Li²⁺ in a spherical cavity: local-energy bounds

In atomic units, H = −½∇² − 3/r acts in the 3D continuum region r < 1.5, with ψ = 0 at r = 1.5. Bound E, the lowest level with ℓ = 3, from both sides. Levels are counted within that sector.

Bounds, including intermediate ones, are rounded outwards (lower ones down, upper ones up). Gaps and shortfalls come from the printed numbers.

Removing the wall at r = 1.5 lowers every level, to the Coulomb level n = 3 + 1 = 4, so E ≥ −3²/(2·4²) ≥ −0.2813. A share 0.16 of the kinetic energy holds −3/r above its level n = 4, −(9/32)/0.16. The other 0.84 sees the empty cavity, whose lowest level exceeds 10.85, so E ≥ 0.84·10.85 − (9/32)/0.16 ≥ 7.356. The tangent 3/r ≤ (13/8)/r² + 18/13 turns the empty cavity's Bessel order 7/2 into 3. That function's first positive zero exceeds 6.38, so E ≥ 6.38²/4.5 − 18/13 ≥ 7.660.

Put r = 1.5x and write the radial function as r³ f(x). On 0 < x < 1,
  Hf = [−2x f″ − 16f′ − 18f]/(9x).
The boundary condition is f(1) = 0. If f > 0 inside, E lies between the extremes of the local energy e = Hf/f (Barta). For e to stay finite, f needs f′(0) = −(9/8)f(0) (the cusp) and f″(1) = −8f′(1).

For f = a₀ + a₁x + a₂x² + a₃x³ that means 9a₀ + 8a₁ = 0, a₀ + a₁ + a₂ + a₃ = 0 and 4a₁ + 9a₂ + 15a₃ = 0, so f = 16 − 18x − 7x² + 9x³ = (1 − x)(16 − 2x − 9x²). Then e = (64 + 18x)/(16 − 2x − 9x²), which is least at x = 0 and greatest at x = 1, so 4 ≤ E ≤ 16.4.

Degree 4 allows:
  f = (1 − x)(16 − 2x − 23x² + 12x³) = 16 − 18x − 21x² + 35x³ − 12x⁴,
  f′ = −18 − 42x + 105x² − 48x³,
  f″ = −42 + 210x − 144x²,
  9x·Hf = 1080x − 1722x² + 426x³ + 216x⁴,
  e = (360 − 214x − 72x²)/(48 − 6x − 69x² + 36x³).
Expand both polynomials in x^j(1 − x)^(3 − j):
j | numerator | denominator | ratio
0 | 360 | 48 | 7.50
1 | 866 | 138 | 6.28
2 | 580 | 63 | 9.21
3 | 74 | 9 | 8.22
The denominators are positive, so f has no other zero and e is a weighted mean of the ratios. Rows 1 and 2, rounded outwards, prove 6.27 ≤ E ≤ 9.21. Subdivision sharpens that to 7.06 ≤ E ≤ 8.44, with e least near x = 0.28.

Degree 6 does better:
  f = (1 − x)(24 − 3x − 37x² + 11x³ + 17x⁴ − 8x⁵) = 24 − 27x − 34x² + 48x³ + 6x⁴ − 25x⁵ + 8x⁶,
  f′ = −27 − 68x + 144x² + 24x³ − 125x⁴ + 48x⁵,
  f″ = −68 + 288x + 72x² − 500x³ + 240x⁴,
  9x·Hf = 1710x − 2268x² − 1392x³ + 2892x⁴ − 798x⁵ − 144x⁶,
  e = (570 − 186x − 650x² + 314x³ + 48x⁴)/(72 − 9x − 111x² + 33x³ + 51x⁴ − 24x⁵).
Expand both polynomials in x^j(1 − x)^(5 − j):
j | numerator | denominator | ratio
0 | 570 | 72 | 7.917
1 | 2664 | 351 | 7.590
2 | 4306 | 573 | 7.515
3 | 2948 | 366 | 8.055
4 | 832 | 108 | 7.704
5 | 96 | 12 | 8.000
Rows 2 and 3, rounded outwards, prove 7.514 ≤ E ≤ 8.055. Subdivision sharpens that to 7.668 ≤ E ≤ 8.000, with e least near x = 0.34.

The next level in the sector is Δ ≈ 12.6 higher. Polynomials fitted to flatten e about a numerical solution's energy, checked exactly, give:
degree | lower | upper | gap/Δ | seconds
5 | 7.38 | 8.18 | 0.063 | 0.006
7 | 7.771 | 7.797 | 0.0021 | 0.009
9 | 7.78370 | 7.78411 | 3.3e-5 | 0.01
11 | 7.7839008 | 7.7839054 | 3.7e-7 | 0.02

At E ≈ 7.784 the eigenfunction's series begins 1 − 1.13x − 1.38x² + 1.73x³ + 0.748x⁴ − 1.12x⁵, and f/24 begins 1 − 1.13x − 1.42x² + 2x³ + 0.25x⁴ − 1.04x⁵. The printed f of degree 6 has ⟨r⟩ ≈ 1.011, against 1.010 for the eigenfunction (both uncertified). Its bounds are 0.026 Δ apart, while its mean energy is only 1.9e-5 Δ above E (from unrounded values). The comparison bounds fall short of the best upper bound by 0.64 Δ (free atom), 0.034 Δ (shared kinetic energy) and 0.0098 Δ (inverse-square tangent).

Local-energy bounds on the lowest level at four values of ℓ:
ℓ | lower | upper
0 | −4.430 | −4.429
1 | 0.556 | 0.557
2 | 4.038 | 4.039
3 | 7.783 | 7.784
So E lies above the lowest levels of ℓ = 0, 1 and 2.